Which solvable potential comes closest to a charge with two screening lengths?

In the continuum in three dimensions, H = −½∇² + V(r) in atomic units, with V(r) = −(30e^(−r) + 10e^(−4r))/r. With n radial nodes, bound the levels (n = 0, ℓ = 0), (n = 0, ℓ = 1), (n = 1, ℓ = 0) and (n = 0, ℓ = 2) by pointwise comparison with solvable potentials. Errors, in brackets, are relative to the binding energy.

Bounds are rounded outwards (lower ones down, upper ones up). Errors and the gap come from the printed numbers.

Let U be V plus the centrifugal term. If U − W ≥ c everywhere, min–max puts each level above c plus W's level, and U − W ≤ c puts it below. Each c is proved in interval arithmetic, for rounded parameters. Only some of the forms tried are listed. On each side the last is the best, leaving aside any that barely improves on a simpler one. Errors are measured from the middle of the node count's interval.

For n = 0, ℓ = 0, U = −(30e^(−r) + 10e^(−4r))/r, and a validated node count gives −733.3692 < E < −733.3691.
- The Coulomb form, W = ½[s(s − 1)/r² − b/r], has the level ½[−b²/(2n + 2s)²]. With s = 1 and b = 80: W = −40/r and U − W ≥ 0, tightest at r = ∞. Adding ½[−(80/2)²] ≈ −800.0 gives E ≥ −800 (9.1%).
- Kratzer, with s = 0.98 and b = 76.7: W = −0.0098/r² − 38.35/r and U − W ≥ −0.6, tightest at r ≈ 0.012 and ∞. Adding ½[−(76.7/1.96)²] ≈ −765.7 gives E ≥ −767 (4.6%).
- The Eckart form, W = ½[s(s − 1)α²/sinh²(αr) − bα coth(αr)], has the level ½[−b²/(2n + 2s)² − α²(n + s)²] if b > 2α(n + s)². With α = 2.6, s = 1 and b = 80: W = −104 coth(2.6r) and U − W ≥ 69.9453, tightest at r ≈ 0.023. Adding ½[−(80/2)² − 2.6²] ≈ −803.3800 gives E ≥ −733.435 (0.0090%).
- Coulomb, with s = 1 and b = 79.9: W = −39.95/r and U − W ≤ 65.71, tightest at r ≈ 0.024. Adding ½[−(79.9/2)²] ≈ −798.00 gives E ≤ −732.2 (0.16%).
- Eckart, with α = 1.6, s = 1 and b = 79.9: W = −63.92 coth(1.6r) and U − W ≤ 66.604, tightest at r ≈ 0.030. Adding ½[−(79.9/2)² − 1.6²] ≈ −799.281 gives E ≤ −732.67 (0.095%).
- From above, the search found no gain from moving s away from 1 in the Coulomb form.
The gap is 0.10%. This is how far the two best curves lie from U:
r | 0.0071 | 0.017 | 0.033 | 0.059 | 0.094
probability inside r | 2% | 16% | 49% | 85% | 98%
Eckart, below | 0.03 | 0.004 | 0.01 | 0.13 | 0.47
Eckart, above | 4.07 | 0.55 | 0.01 | 0.68 | 1.96

For n = 0, ℓ = 1, U = −(30e^(−r) + 10e^(−4r))/r + 1/r², and a validated node count gives −140.197 < E < −140.196.
- Kratzer, with s = 1.78 and b = 62.3: W = 0.6942/r² − 31.15/r and U − W ≥ −0.3, tightest at r ≈ 0.073 and ∞. Adding ½[−(62.3/3.56)²] ≈ −153.1 gives E ≥ −154 (9.8%).
- Eckart, with α = 2.1, s = 1.99 and b = 79: W = 4.3440705/sinh²(2.1r) − 82.95 coth(2.1r) and U − W ≥ 65.22, tightest at r ≈ 0.086. Adding ½[−(79/3.98)² − 4.179²] ≈ −205.728 gives E ≥ −140.51 (0.22%).
- Coulomb, with s = 2 and b = 78.4: W = 1/r² − 39.2/r and U − W ≤ 53.53, tightest at r ≈ 0.10. Adding ½[−(78.4/4)²] ≈ −192.08 gives E ≤ −138.5 (1.2%).
- Eckart, with α = 1.5, s = 2 and b = 79: W = 2.25/sinh²(1.5r) − 59.25 coth(1.5r) and U − W ≤ 60.231, tightest at r ≈ 0.11. Adding ½[−(79/4)² − 3²] ≈ −199.531 gives E ≤ −139.30 (0.64%).

For n = 1, ℓ = 0, U = −(30e^(−r) + 10e^(−4r))/r, and a validated node count gives −141.903 < E < −141.902.
- Coulomb, with s = 1 and b = 80: W = −40/r and U − W ≥ 0, tightest at r = ∞. Adding ½[−(80/4)²] ≈ −200.0 gives E ≥ −200 (41%).
- Kratzer, with s = 0.92 and b = 73.7: W = −0.0368/r² − 36.85/r and U − W ≥ 0, tightest at r ≈ 0.024 and ∞. Adding ½[−(73.7/3.84)²] ≈ −184.2 gives E ≥ −185 (30%).
- Eckart, with α = 2.3, s = 1 and b = 80: W = −92 coth(2.3r) and U − W ≥ 68.429, tightest at r ≈ 0.14. Adding ½[−(80/4)² − 4.6²] ≈ −210.580 gives E ≥ −142.16 (0.18%).
- Coulomb, with s = 1 and b = 78.4: W = −39.2/r and U − W ≤ 53.53, tightest at r ≈ 0.10. Adding ½[−(78.4/4)²] ≈ −192.08 gives E ≤ −138.5 (2.4%).
- Eckart, with α = 1.5, s = 1 and b = 79: W = −59.25 coth(1.5r) and U − W ≤ 59.49, tightest at r ≈ 0.11. Adding ½[−(79/4)² − 3²] ≈ −199.53 gives E ≤ −140.0 (1.3%).

For n = 0, ℓ = 2, U = −(30e^(−r) + 10e^(−4r))/r + 3/r², and a validated node count gives −37.8610 < E < −37.8609.
- Eckart, with α = 1.7, s = 2.96 and b = 75.9: W = 8.383312/sinh²(1.7r) − 64.515 coth(1.7r) and U − W ≥ 56.8983, tightest at r ≈ 0.15 and 0.35. Adding ½[−(75.9/5.92)² − 5.032²] ≈ −94.8488 gives E ≥ −37.951 (0.24%).
- Coulomb, with s = 3 and b = 73.3: W = 3/r² − 36.65/r and U − W ≤ 38.44, tightest at r ≈ 0.25. Adding ½[−(73.3/6)²] ≈ −74.62 gives E ≤ −36.1 (4.7%).
- Eckart, with α = 1.4, s = 3 and b = 76.9: W = 5.88/sinh²(1.4r) − 53.83 coth(1.4r) and U − W ≤ 53.912, tightest at r ≈ 0.21 and 5.0. Adding ½[−(76.9/6)² − 4.2²] ≈ −90.953 gives E ≤ −37.04 (2.2%).

By these comparisons, the step from (n = 1, ℓ = 0) up to (n = 0, ℓ = 1) is between −0.6 and 2.9, which leaves their order open.